Choosing operators to bound an observable: one N=O bond of nitrosomethane with its N–O bond stretched to 1.65 Å

Nitrosomethane (CH₃NO, SMILES CN=O), with its N–O bond stretched from 1.21 to 1.65 Å. We keep 4 electrons in 4 localized RHF/6-31G* orbitals, and freeze the other 20. Filled in the mean field: 1 = σ(N–O), 2 = π(N–O). Empty: 3 = π*(N–O), 4 = σ*(N–O).

Let a_p and b_p remove an up and a down electron from orbital p, and E_pq = a_p†a_q + b_p†b_q. Then H = Σ h_pq E_pq + ½ Σ (pq|rs) (E_pq E_rs − δ_qr E_ps) is defined by these rounded integrals, with h_pq = h_qp and (pq|rs) = (qp|rs) = (rs|pq). Any others are set to zero. That can drop small repulsion integrals. With that and the rounding, this H is only a model of the active space. Energies are in millihartree.
h11 = −2346, h22 = −2033, h33 = −1687, h44 = −1908, h14 = 164, h23 = 94
(11|11) = 686, (11|22) = 484, (11|33) = 548, (11|44) = 605, (22|22) = 644, (22|33) = 395, (22|44) = 585, (33|33) = 635, (33|44) = 478, (44|44) = 680
(12|12) = 26, (13|13) = 34, (14|14) = 187, (23|23) = 100, (24|24) = 28, (34|34) = 23
(11|14) = 68, (11|23) = 24, (22|14) = −123, (22|23) = −127, (33|14) = 120, (33|23) = 89, (44|14) = −72, (44|23) = −65
(12|13) = 15, (12|24) = −15, (12|34) = 20, (13|24) = 13, (13|34) = 22, (14|23) = 111, (24|34) = −5

E₀ is the lowest energy of this finite-basis H for 4 electrons with total spin 0. ⟨H⟩ is linear in the moments γ_pq = ⟨E_pq⟩ and Γ(pq|rs) = ⟨E_pq E_rs⟩ − δ_qr γ_ps, the spin-free one- and two-electron reduced density matrices (RDMs). As H is real, we can take the state to be real, with γ_pq = γ_qp and Γ(pq|rs) = Γ(rs|pq) = Γ(qp|sr). Minimizing ⟨H⟩ over all values of the moments that meet a chosen set of necessary conditions is a semidefinite program, and gives a lower bound (the variational 2-RDM method, or bootstrap).

Our operators are the excitations E_pq, the triplet excitations M_pq = √6 b_p†a_q, the singlet pairs S_pq = b_q a_p + b_p a_q, the triplet pairs T_pq = √6 a_q a_p, the hole pairs S† and T†, and c_p = √2 a_p and c†. The square roots only clear fractions. Averaging a state over all directions of its spin leaves γ and Γ unchanged, so we always do so, for trial states too. Then γ and Γ determine the averages of our operators' products. Normal ordering gives
⟨E_pq†E_rs⟩ = δ_pr γ_qs + Γ(qp|rs)
⟨M_pq†M_rs⟩ = 3δ_pr γ_qs − Γ(qp|rs) − 2Γ(qs|rp)
⟨S_pq†S_rs⟩ = Γ(pr|qs) + Γ(ps|qr)
⟨T_pq†T_rs⟩ = Γ(pr|qs) − Γ(ps|qr)
For holes, add 2δ_pq w_rs + 2δ_rs w_pq − δ_ps w_rq − δ_rq w_ps to each Γ(pq|rs), where w = δ − γ.

The N-representability conditions that we impose are:
- Sum rules, two for the number of electrons and one for the total spin: Σ γ_pp = 4, Σ_r Γ(pq|rr) = 3γ_pq and Σ_r Γ(pr|rq) = 0.
- Box bounds: 0 ≤ γ_pp ≤ 2, 0 ≤ Γ(pp|qq) ≤ 4, and any other γ is within ±1 and Γ within ±2.
- ⟨A†A⟩ ≥ 0 for each single operator A above.
- The square O†O has ⟨O†O⟩ ≥ 0 for every real combination O of the operators in a chosen basis, so that their moment matrix ⟨A†B⟩ is positive semidefinite. It has a block for each type of operator, and the constant 1 counts as type E. Complete blocks give the P (S, T), Q (S†, T†) and G (E, M) conditions.

This H is small enough to diagonalize, so we do that first. To make a trial state, we take the main kets of the exact lowest state, and optimize and round their amplitudes. This trial state, which we don't normalize, gives an upper bound. In its kets, pq creates the singlet pair a_p†b_q† + a_q†b_p†, and pp creates a_p†b_p†.
ψ = 100|11 22⟩ + 35|11 23⟩ − 24|11 33⟩ − 20|14 23⟩ − 13|14 22⟩ − 13|22 44⟩ − 7|13 24⟩ + 6|14 33⟩ + 6|33 44⟩ − 4|23 44⟩
Its energy is U ≈ −5664.422, and its correlation energy, counted from its first ket, is 120. The orbitals hold 1.86, 1.66, 0.34 and 0.14 electrons. By the gap we mean U minus the lower bound, and by a gain or loss a rise or fall of the lower bound. We also solve with complete blocks beforehand, and use that bound and E₀ to judge our progress and decide when to stop.

We want to bound X = −0.25Γ(11|44) − 0.5Γ(14|41) in the lowest state with this number and spin. It is the correlation of the spins in orbitals 1 and 4, ⟨s_1·s_4⟩, and is −0.073 in ψ. That lowest state has ⟨H⟩ ≤ U, so we add that to the conditions, and find the least and the greatest X that they allow. We start from the 41 operators that come nearest to annihilating ψ, add 5 by a greedy search for the energy's bound, and drop 21 that add little to it. That gives this basis:
Block E: all but the constant, E11 and E42
Block S: S13, S24, S33, S34, S44
Block S†: all but S23†, S33†, S34† and S44†

We first find the interval that complete blocks allow, so that we can stop if ours gets nearly as narrow. At each step we look for single operators or groups of up to three that would rule out the solution at either end, and shortlist them by cheap estimates that use ψ. We try each candidate by solving for both ends again, and keep the one that narrows the interval most per operator. Those that we show or work through are picked afterwards: the winner, the best for each end and for the energy, and a sample that favours the better ones. We give each with the lowest eigenvalue that its block would have at each end's solution, and with what it would gain for the energy's own lower bound. The ends are rounded outwards, and their rises and falls follow from the rounded ends. Choices are made before rounding, and ties or very near ties are broken arbitrarily. Gains, losses and computed bounds follow from the rounded gaps, so a very small gain or loss shows as zero. Moments, matrix entries, weights and other diagnostics are each rounded from unrounded values, so they can disagree in the last digits, or show as zero when small. Numbers are computed in floating point unless they are called proved. Proved bounds are also rounded outwards, and the proof rounds U up. By the minimizer we mean the optimal moments, taken near their analytic centre if they aren't unique.

Step 1. Now −0.736 ≤ X ≤ 0.211, and the gap is 156.2. We try 19 candidates, and show 8.
The solution with the least X has Γ(24|24) = −2 (0.00 in ψ; coefficient 28 in ⟨H⟩, counting every term with this moment), γ22 = 1.22, γ44 = 0.98 and Γ(24|42) = −0.35. For O = E24 + 0.9 E42,
⟨O†O⟩ = [γ44 + Γ(24|42)] + 0.81[γ22 + Γ(24|42)] + 1.8Γ(24|24) = 0.63 + 0.70 − 3.60 = −2.27, against 1.3 in ψ.
add | eigenvalue at the least X | at the greatest | rise of the least X | fall of the greatest | gain for the energy
E11 | −1.5 | −2.4 | 0.325 | 0.154 | 48.7
E42 | −1.7 | −0.77 | 0.130 | 0.010 | 34.2
M12, M13 | 0.82 | −2.2 | 0.000 | 0.018 | 0.0
M22, M23 | −1.9 | −0.41 | 0.066 | 0.002 | 14.9
S11 | −3.3 | −2.5 | 0.149 | 0.006 | 14.2
S23 | −0.52 | −1.1 | 0.007 | 0.005 | 9.2
S34† | −0.31 | −0.035 | 0.044 | 0.000 | 5.0
S44† | −5.2 | −3.3 | 0.259 | 0.040 | 58.9
We keep E11, which counts the electrons in σ(N–O).

Step 2. Now −0.411 ≤ X ≤ 0.057, and the gap is 107.5. We try 17 candidates, and show 6.
The solution with the least X has Γ(24|24) = −2 (0.00 in ψ; coefficient 28 in ⟨H⟩), γ22 = 1.45, γ44 = 0.55, Γ(22|22) = 0.93 and Γ(44|44) = 0.00. For O = S22† + 0.8 S44†,
⟨O†O⟩ = [4 − 4γ22 + 2Γ(22|22)] + 0.64[4 − 4γ44 + 2Γ(44|44)] + 3.2Γ(24|24) = 0.06 + 1.15 − 6.40 = −5.19, against 2.4 in ψ.
add | at the least | at the greatest | rise | fall | energy
E42 | −1.6 | −1.4 | 0.112 | 0.037 | 54.8
M13, M42 | 0.33 | −0.19 | 0.000 | 0.001 | 0.0
S11 | −1.5 | −0.31 | 0.063 | 0.001 | 14.8
S22 | −3.4 | −3.0 | 0.119 | 0.036 | 60.8
S23† | −0.18 | −0.11 | 0.008 | 0.002 | 5.2
S44† | −3.8 | −2.8 | 0.167 | 0.039 | 66.1
We keep S44†, which puts a singlet pair into σ*(N–O).

Step 3. Now −0.244 ≤ X ≤ 0.018, and the gap is 41.4. We try 17 candidates, and show 9.
The solution with the least X has Γ(11|22) = 2.65 (3.14 in ψ) and Γ(14|23) = −0.80 (−0.40 in ψ; coefficient 222 in ⟨H⟩). For A = S12† and B = S34†,
⟨A†A⟩ = 2 − γ11 − γ22 + Γ(11|22) + Γ(12|21) = 0.14
⟨A†B⟩ = Γ(13|24) + Γ(14|23) = −0.99, ⟨B†B⟩ = 2 − γ33 − γ44 + Γ(33|44) + Γ(34|43) = 1.44
So O = A + 0.5B has ⟨O†O⟩ = −0.49, against 0.17 in ψ.
add | at the least | at the greatest | rise | fall | energy
E42 | −0.22 | −0.16 | 0.019 | 0.003 | 6.2
M11, M44 | −0.15 | 0.071 | 0.019 | 0.000 | 0.7
M13, M31 | 0.63 | −0.72 | 0.000 | 0.002 | 0.0
S11, S22 | −0.37 | −0.88 | 0.025 | 0.009 | 12.3
S14 | −0.033 | −0.20 | 0.002 | 0.001 | 1.4
S22 | −0.26 | −0.50 | 0.005 | 0.004 | 5.7
S23† | −0.17 | −0.25 | 0.013 | 0.005 | 8.4
S33† | −0.27 | −0.79 | 0.010 | 0.010 | 7.7
S34† | −0.48 | −0.17 | 0.039 | 0.002 | 5.5
We keep S34†, which puts a singlet pair into π*(N–O) and σ*(N–O).

Step 4. Now −0.205 ≤ X ≤ 0.016, and the gap is 35.9. We try 16 candidates, and show 5.
The solution with the greatest X has Γ(13|13) = −0.58 (0.00 in ψ; coefficient 34 in ⟨H⟩), Γ(23|23) = −0.59 (−0.35 in ψ; coefficient 100 in ⟨H⟩), γ11 = 1.83, γ22 = 1.68, γ33 = 0.33, Γ(11|11) = 1.72, Γ(12|12) = 0.07, Γ(22|22) = 1.45 and Γ(33|33) = 0.00. For O = S11† + 0.9 S22† + 0.7 S33†,
⟨O†O⟩ = [4 − 4γ11 + 2Γ(11|11)] + 0.81[4 − 4γ22 + 2Γ(22|22)] + 0.49[4 − 4γ33 + 2Γ(33|33)] + 3.6Γ(12|12) + 2.8Γ(13|13) + 2.52Γ(23|23) = 0.12 + 0.15 + 1.31 + 0.25 − 1.62 − 1.49 = −1.28, against 0.70 in ψ.
add | at the least | at the greatest | rise | fall | energy
M14, M41 | −0.12 | 0.24 | 0.006 | 0.000 | 0.2
S14 | −0.061 | −0.19 | 0.002 | 0.001 | 0.6
S23† | −0.12 | −0.23 | 0.011 | 0.006 | 8.2
S33† | −0.59 | −0.76 | 0.021 | 0.009 | 10.3
T14†, T23† | −0.10 | −0.0067 | 0.008 | 0.000 | 1.7
We keep S33†, which puts a singlet pair into π*(N–O).

Step 5. Now −0.184 ≤ X ≤ 0.007, and the gap is 25.58. We try 14 candidates, and show 9.
The solution with the greatest X has γ23 = 0.12 (0.39 in ψ; coefficient 188 in ⟨H⟩), γ22 = 1.677, γ33 = 0.34, Γ(22|22) = 1.48, Γ(22|23) = 0.40, Γ(22|33) = 0.24 and Γ(23|32) = 0.15. For O = S22† − 0.9 S23†,
⟨O†O⟩ = [4 − 4γ22 + 2Γ(22|22)] + 0.81[2 − γ22 − γ33 + Γ(22|33) + Γ(23|32)] − 1.8[2Γ(22|23) − 2γ23] = 0.25 + 0.30 − 1.01 = −0.46, against 0.059 in ψ.
add | at the least | at the greatest | rise | fall | energy
E42 | −0.10 | −0.11 | 0.014 | 0.003 | 3.48
M14, M41 | −0.090 | 0.18 | 0.006 | 0.000 | 0.34
M22, M23, M33 | −0.19 | −0.45 | 0.005 | 0.011 | 7.40
M23, M33 | −0.088 | −0.25 | 0.002 | 0.005 | 4.14
S11 | −0.092 | 0 | 0.006 | 0.000 | 0.71
S22 | −0.15 | −0.027 | 0.003 | 0.000 | 0.26
S23 | −0.088 | −0.33 | 0.003 | 0.016 | 8.37
S23† | −0.19 | −0.40 | 0.008 | 0.016 | 8.53
T14†, T23† | −0.11 | −0.00088 | 0.007 | 0.000 | 1.03
We keep S23†, which puts a singlet pair into π(N–O) and π*(N–O).

Step 6. Now −0.176 ≤ X ≤ −0.009, and the gap is 17.05. We try 13 candidates, and show 6.
The solution with the greatest X has Γ(22|44) = 0.08 (0.18 in ψ) and Γ(23|44) = 0.00 (0.04 in ψ; coefficient −130 in ⟨H⟩). For A = S24, B = S34 and C = S12,
⟨A†A⟩ = Γ(22|44) + Γ(24|42) = 0.0013
⟨A†B⟩ = Γ(23|44) + Γ(24|43) = −0.011, ⟨B†B⟩ = Γ(33|44) + Γ(34|43) = 0.181
⟨A†C⟩ = Γ(12|24) + Γ(14|22) = −0.036, ⟨B†C⟩ = Γ(13|24) + Γ(14|23) = −0.48, ⟨C†C⟩ = Γ(11|22) + Γ(12|21) = 1.77
So O = A + 0.4B + 0.1C has ⟨O†O⟩ = −0.0064, against 0.062 in ψ.
add | at the least | at the greatest | rise | fall | energy
E42 | −0.055 | −0.037 | 0.009 | 0.001 | 2.21
M14, M41 | −0.057 | 0.14 | 0.005 | 0.000 | 0.04
S11 | −0.086 | 0 | 0.007 | 0.000 | 0.73
S11, S22 | −0.18 | −0.17 | 0.009 | 0.003 | 2.56
S12 | 0 | −0.0069 | 0.000 | 0.000 | 0.88
S23 | −0.057 | −0.044 | 0.002 | 0.002 | 1.39
We keep E42, which moves an electron from π(N–O) to σ*(N–O).

Step 7. Now −0.167 ≤ X ≤ −0.010, and the gap is 14.84. We try 12 candidates, and show 10.
The solution with the least X has Γ(34|34) = −0.040 (0.00 in ψ; coefficient 23 in ⟨H⟩), Γ(44|44) = 0.014 (0.032 in ψ), Γ(11|44) = 0.22, Γ(13|43) = −0.02, Γ(14|41) = 0.22, Γ(14|44) = 0.062 and Γ(33|33) = 0.11. For O = S44 + 0.3 S33 − 0.2 S14,
⟨O†O⟩ = 2Γ(44|44) + 0.18Γ(33|33) + 0.04[Γ(11|44) + Γ(14|41)] + 1.2Γ(34|34) − 0.8Γ(14|44) − 0.24Γ(13|43) = 0.028 + 0.020 + 0.018 − 0.048 − 0.050 + 0.005 = −0.027, against 0.052 in ψ.
add | at the least | at the greatest | rise | fall | energy
M12, M42, M43 | 0.093 | −0.084 | 0.000 | 0.001 | 0.00
M14, M41 | −0.037 | 0.14 | 0.002 | 0.000 | 0.00
M23, M32, M41 | 0.023 | −0.078 | 0.000 | 0.002 | 0.47
S11 | −0.074 | −0.023 | 0.003 | 0.000 | 0.00
S11, S22 | −0.18 | −0.19 | 0.005 | 0.005 | 0.77
S12 | 0 | −0.016 | 0.000 | 0.001 | 0.40
S14 | −0.024 | 0 | 0.001 | 0.000 | 0.00
S22 | −0.14 | −0.12 | 0.002 | 0.003 | 0.61
S23 | −0.10 | −0.072 | 0.001 | 0.005 | 0.58
T14, T23 | −0.014 | −0.035 | 0.001 | 0.001 | 0.24
We keep S23, which takes a singlet pair from π(N–O) and π*(N–O).

Step 8. Now −0.166 ≤ X ≤ −0.015, and the gap is 14.26. We try 9 candidates, and show 6.
The solution with the least X has Γ(44|44) = 0.016 (0.032 in ψ), Γ(11|11) = 1.54 (1.75 in ψ) and Γ(14|14) = −0.248 (−0.231 in ψ; coefficient 187 in ⟨H⟩). For O = S44 + 0.2 S11,
⟨O†O⟩ = 2Γ(44|44) + 0.08Γ(11|11) + 0.8Γ(14|14) = 0.032 + 0.123 − 0.198 = −0.043, against 0.018 in ψ.
add | at the least | at the greatest | rise | fall | energy
S11 | −0.062 | −0.024 | 0.003 | 0.002 | 0.08
S11, S14 | −0.080 | −0.038 | 0.004 | 0.002 | 0.37
S11, S14, S22 | −0.11 | −0.070 | 0.004 | 0.002 | 0.60
S11, S22 | −0.10 | −0.063 | 0.004 | 0.002 | 0.36
S12 | 0 | −0.0036 | 0.000 | 0.000 | 0.00
T14†, T23† | −0.040 | −0.053 | 0.004 | 0.001 | 0.98
We keep S11, which takes a singlet pair from σ(N–O).

Step 9. Now −0.1625 ≤ X ≤ −0.0171, and the gap is 14.18. We try 9 candidates, and show 5.
The solution with the least X has Γ(14|41) = 0.217 (0.09 in ψ; coefficient 187 in ⟨H⟩), Γ(23|32) = 0.344 (0.23 in ψ; coefficient 100 in ⟨H⟩), Γ(12|43) = −0.049 (0.00 in ψ; coefficient 40 in ⟨H⟩), Γ(11|44) = 0.217, Γ(13|42) = −0.012 and Γ(22|33) = 0.344. For O = T14 + T23,
⟨O†O⟩ = [Γ(11|44) − Γ(14|41)] + [Γ(22|33) − Γ(23|32)] + 2[Γ(12|43) − Γ(13|42)] = 0.000 + 0.000 − 0.074 = −0.074, against 0.039 in ψ.
add | at the least | at the greatest | rise | fall | energy
M11, M44 | −0.031 | 0.071 | 0.0010 | 0.0000 | 0.00
M14, M32, M41 | −0.053 | 0.047 | 0.0047 | 0.0000 | 0.40
S14 | −0.012 | −0.016 | 0.0005 | 0.0007 | 0.29
T14, T23 | −0.037 | −0.049 | 0.0031 | 0.0012 | 1.08
T14†, T23† | −0.037 | −0.049 | 0.0031 | 0.0012 | 1.08
We keep T14 and T23.

Step 10. Now −0.1594 ≤ X ≤ −0.0183, and the gap is 13.10. We try 11 candidates, and show 8.
The solution with the least X has Γ(14|41) = 0.213 (0.09 in ψ; coefficient 187 in ⟨H⟩), γ11 = 1.758 (1.86 in ψ), Γ(11|44) = 0.213 (0.11 in ψ), γ44 = 0.242, Γ(11|11) = 1.556 and Γ(44|44) = 0.040. For O = M11 + M44,
⟨O†O⟩ = [3γ11 − 3Γ(11|11)] + [3γ44 − 3Γ(44|44)] − 2[Γ(11|44) + 2Γ(14|41)] = 0.606 + 0.606 − 1.278 = −0.066, against 0.079 in ψ.
add | at the least | at the greatest | rise | fall | energy
M11, M44 | −0.031 | 0.078 | 0.0007 | 0.0000 | 0.00
M12, M42, M43 | 0.069 | −0.040 | 0.0000 | 0.0006 | 0.00
M14, M32, M41 | −0.055 | 0.049 | 0.0047 | 0.0000 | 0.41
M22, M33 | −0.031 | 0.078 | 0.0007 | 0.0000 | 0.00
S12 | −0.0051 | −0.00064 | 0.0000 | 0.0000 | 0.07
S14 | −0.011 | −0.013 | 0.0004 | 0.0005 | 0.19
S22 | −0.037 | −0.018 | 0.0010 | 0.0005 | 0.32
T13†, T24†, T34† | 0.058 | −0.036 | 0.0000 | 0.0011 | 0.00
We keep M14, M32 and M41.

Step 11. Now −0.1547 ≤ X ≤ −0.0183, and the gap is 12.69. We try 10 candidates, and show 5.
The solution with the least X has Γ(24|24) = −0.113 (0.00 in ψ; coefficient 28 in ⟨H⟩), Γ(11|11) = 1.55, Γ(12|12) = 0.02, Γ(13|13) = −0.036, Γ(14|14) = −0.212, Γ(22|22) = 1.22, Γ(23|23) = −0.333, Γ(33|33) = 0.099, Γ(34|34) = 0.004 and Γ(44|44) = 0.040. For O = S44 + 0.9 S33 + 0.3 S22 + 0.2 S11,
⟨O†O⟩ = 2Γ(44|44) + 1.62Γ(33|33) + 0.18Γ(22|22) + 0.08Γ(11|11) + 3.6Γ(34|34) + 1.2Γ(24|24) + 0.8Γ(14|14) + 1.08Γ(23|23) + 0.72Γ(13|13) + 0.24Γ(12|12) = 0.584 (diagonal) − 0.672 (cross terms) = −0.088, against 0.039 in ψ.
add | at the least | at the greatest | rise | fall | energy
M22 | −0.013 | 0.048 | 0.0007 | 0.0000 | 0.07
M23 | −0.089 | −0.13 | 0.0046 | 0.0014 | 1.46
S12 | −0.0065 | −0.00064 | 0.0001 | 0.0000 | 0.14
S14 | −0.031 | −0.013 | 0.0017 | 0.0005 | 0.26
S22 | −0.059 | −0.018 | 0.0018 | 0.0005 | 0.40
We keep M23, which moves an electron from π*(N–O) to π(N–O) and flips its spin.

Step 12. Now −0.1501 ≤ X ≤ −0.0197, and the gap is 11.23. We try 12 candidates, and show 7.
The solution with the greatest X has γ33 = 0.26 (0.34 in ψ) and Γ(44|44) = 0.09 (0.03 in ψ). For A = M33, B = M44 and C = M32,
⟨A†A⟩ = 3γ33 − 3Γ(33|33) = 0.50
⟨A†B⟩ = −Γ(33|44) − 2Γ(34|43) = −0.171, ⟨B†B⟩ = 3γ44 − 3Γ(44|44) = 0.14
⟨A†C⟩ = 3γ23 − 3Γ(23|33) = 1.37, ⟨B†C⟩ = −Γ(23|44) − 2Γ(24|43) = 0.00, ⟨C†C⟩ = 3γ22 − 2Γ(22|33) − Γ(23|32) = 4.73
So O = A + 0.9B − 0.3C has ⟨O†O⟩ = −0.091, against 0.26 in ψ.
add | at the least | at the greatest | rise | fall | energy
M11 | −0.022 | −0.034 | 0.0018 | 0.0013 | 0.78
M11, M22 | −0.050 | −0.11 | 0.0027 | 0.0070 | 1.74
M11, M22, M44 | −0.053 | −0.14 | 0.0028 | 0.0073 | 1.75
M22 | −0.0015 | −0.013 | 0.0001 | 0.0004 | 0.40
M33, M44 | −0.049 | −0.11 | 0.0025 | 0.0073 | 1.74
S12 | −0.0011 | −0.000002 | 0.0000 | 0.0000 | 0.00
S22 | −0.052 | −0.019 | 0.0017 | 0.0002 | 0.45
We keep M33 and M44.

We have added 16 operators. We stop here, because little is left to gain in this way. A greedy search for the energy's bound, in which we allow larger groups, would have added the constant, E42, M14, M23, M32, M33, M41, M44, S11, S22, S23†, S33†, S34†, S44†, T14 and T23 instead.
basis | least X | greatest X | energy's gap
chosen for X | −0.148 | −0.027 | 9.49
chosen for the energy | −0.146 | −0.027 | 9.01
complete | −0.145 | −0.031 | 8.88

For a proof, we bound H + fX from below with our basis, where 1/|f| is about the multiplier of the energy condition at each end. The certificates, rounded to rational numbers and verified in exact arithmetic, prove that in every state with this number and spin:
⟨H⟩ + 250X ≥ −5701.4, so ⟨H⟩ ≤ −5664.4 gives X ≥ −0.148.
⟨H⟩ − 430X ≥ −5652.8, so ⟨H⟩ ≤ −5664.4 gives X ≤ −0.026.
So we have proved −0.148 ≤ X ≤ −0.026 in the lowest state of this H with this number and spin. The exact state from our earlier diagonalization has X ≈ −0.073.